Bounds on the magnetization of the Kondo–Heisenberg model on the stub chain at n = 2/3

Spin-½ electrons move on an infinite one-dimensional lattice with sites A, B and C in each cell. Each site i also has a localized spin ½, labelled i′. Each cell's bonds, with the far end's cell offset in brackets, are of two types:
  α (backbone): A–B, B–A(1)
  β (stubs): A–C
Coordination numbers are 3 for A, 2 for B, and 1 for C.

  H = Σ_bonds [−t T_ij + J′ S_i′·S_j′] + Σ_sites J_K S_i·S_i′,

with T_ij = Σ_σ (c†_iσ c_jσ + h.c.), n_i = n_i↑ + n_i↓ and S_i the spin at i. Here t = 1, J′ = 0.5 and J_K = 1. There are n = 2/3 electrons per site, or 2 per cell. Let m be twice the total Sᶻ per site, and e(m) the lowest energy per site at that m. How large can m be in a ground state, with and without a field term −b m?

Bounds are rounded outwards (lower ones down, upper ones up), the lines' intercepts down and trial values Φ up. Percentages come from the printed numbers, and the percentage of saturation is rounded up.

Lower bounds come from Anderson's argument. In a symmetry-averaged state equivalent terms have equal means, so one cell of H − μ Σ n_i − 2bSᶻ has the same mean as any cluster operator h with the same total coefficient for each type of term. That mean is at least the lowest level of h over all particle numbers. The coefficients are optimized on the sites A0 B0 C0, and then on A0 B0 C0 A1 C1, in 3 s a point. Sites are named by position, so B1 is site B of cell 1. Upper bounds are from matrix-product states of bond dimension up to 56. The gap between the two is given relative to the energy 0.861 that the lowest trial state gains over uncorrelated sites, filled at random so as to minimize just the on-site terms. These have energy −0.500.

At m = 1/3, with sites numbered from 1 as listed, the coefficients on three sites, at μ = −2.18 and b = 0.01, round to
  h = −2 T_12 − T_13 + S_1·S_1′ + S_2·S_2′ + S_3·S_3′ + S_1′·S_2′ + 0.5 S_1′·S_3′ + 2.18 n_1 + 2.18 n_2 + 2.18 n_3 − 0.02 Sᶻ_1 − 0.02 Sᶻ_1′ − 0.02 Sᶻ_2 − 0.02 Sᶻ_2′ − 0.02 Sᶻ_3 − 0.02 Sᶻ_3′.
With 0, 1, 2, … electrons the lowest levels are about −0.82, −1.003, −1.020, 0.54, 3.34, 7.72, 12.26. The proved minimum gives e ≥ [−1.0196 − 2.18 × 2 + 0.01]/3 ≥ −1.790.

At m = 13/9, the coefficients on three sites, at μ = −1.134 and b = 1.394, round to
  h = −2 T_12 − T_13 + S_1·S_1′ + S_2·S_2′ + S_3·S_3′ + S_1′·S_2′ + 0.5 S_1′·S_3′ + 1.134 n_1 + 1.134 n_2 + 1.134 n_3 − 2.788 Sᶻ_1 − 2.788 Sᶻ_1′ − 2.788 Sᶻ_2 − 2.788 Sᶻ_2′ − 2.788 Sᶻ_3 − 2.788 Sᶻ_3′.
The levels are about −3.81, −6.053, −6.064, −6.053, −3.80, −1.52, 3.00. The proved minimum gives e ≥ [−6.0640 − 1.134 × 2 + 1.394 × 13/3]/3 ≥ −0.764.

The table's other lower bounds, including all those on 5 sites, come from separate certificates that are not shown. Unless stated otherwise, what follows uses the better lower bound in each row. Full polarization is m = 5/3. Each certificate holds at every m, as a line of slope b below e(m).
m | lower bound, 3 sites | lower bound, 5 sites | upper bound | gap | the better bound's line
0 | −1.790 | −1.498 | −1.359 | 16% | −1.498
1/3 | −1.790 | −1.473 | −1.361 | 13% | −1.505 + 0.096m
2/3 | −1.587 | −1.352 | −1.217 | 16% | −1.642 + 0.435m
1 | −1.384 | −1.149 | −1.023 | 15% | −1.82 + 0.671m
4/3 | −0.919 | −0.839 | −0.703 | 16% | −2.698 + 1.394m
13/9 | −0.764 | −0.684 | −0.568 | 13% | −2.698 + 1.394m
5/3 | −0.454 | −0.309 | −0.267 | 4.9% | –
At full polarization any large enough b will do, so no line is listed.

Without a field, no line may lie above a trial energy at the ground state's m. Here the state with m = 1/3 reaches −1.361, so m ≤ (−1.361 + 1.642)/0.435 ≤ 0.65. That is 39% of saturation at most. By convexity and spin reversal e(0) is the minimum, so full polarization costs at least −0.309 + 1.361 = 1.052 and at most −0.267 + 1.498 = 1.231 per site. To beat the state with m = 4/3, saturation needs b ≥ (−0.309 + 0.703)/(1/3) ≥ 1.182.

In a field, m minimizes e − bm. A line a + sm and a trial value Φ of e − bm then require a + (s − b)m ≤ Φ.
  At b = 0.3 the state with m = 1/3 reaches −1.461, so m ≤ (−1.461 + 1.820)/(0.671 − 0.3) ≤ 0.97.
  At b = 0.6 the state with m = 1 reaches −1.623, so m ≥ (−1.623 + 1.505)/(0.096 − 0.6) ≥ 0.23 and m ≤ (−1.623 + 2.698)/(1.394 − 0.6) ≤ 1.36.
  At b = 0.8 the state with m = 1 reaches −1.823, so m ≥ (−1.823 + 1.642)/(0.435 − 0.8) ≥ 0.49 and m ≤ (−1.823 + 2.698)/(1.394 − 0.8) ≤ 1.48.
  At b = 1.1 the state with m = 4/3 reaches −2.169, so m ≥ (−2.169 + 1.820)/(0.671 − 1.1) ≥ 0.81.

Convexity also brackets the field that holds a given m between chords (lower limits under 0.01 are left out):
  m = 1/3: b ≤ (−1.023 + 1.473)/(2/3) ≤ 0.68
  m = 2/3: b ≥ (−1.352 + 1.361)/(1/3) ≥ 0.02 and b ≤ (−0.703 + 1.352)/(2/3) ≤ 0.98
  m = 1: b ≥ (−1.149 + 1.361)/(2/3) ≥ 0.31 and b ≤ (−0.568 + 1.149)/(4/9) ≤ 1.31
  m = 4/3: b ≥ (−0.839 + 1.217)/(2/3) ≥ 0.56 and b ≤ (−0.267 + 0.839)/(1/3) ≤ 1.72
  m = 13/9: b ≥ (−0.684 + 1.023)/(4/9) ≥ 0.76 and b ≤ (−0.267 + 0.684)/(2/9) ≤ 1.88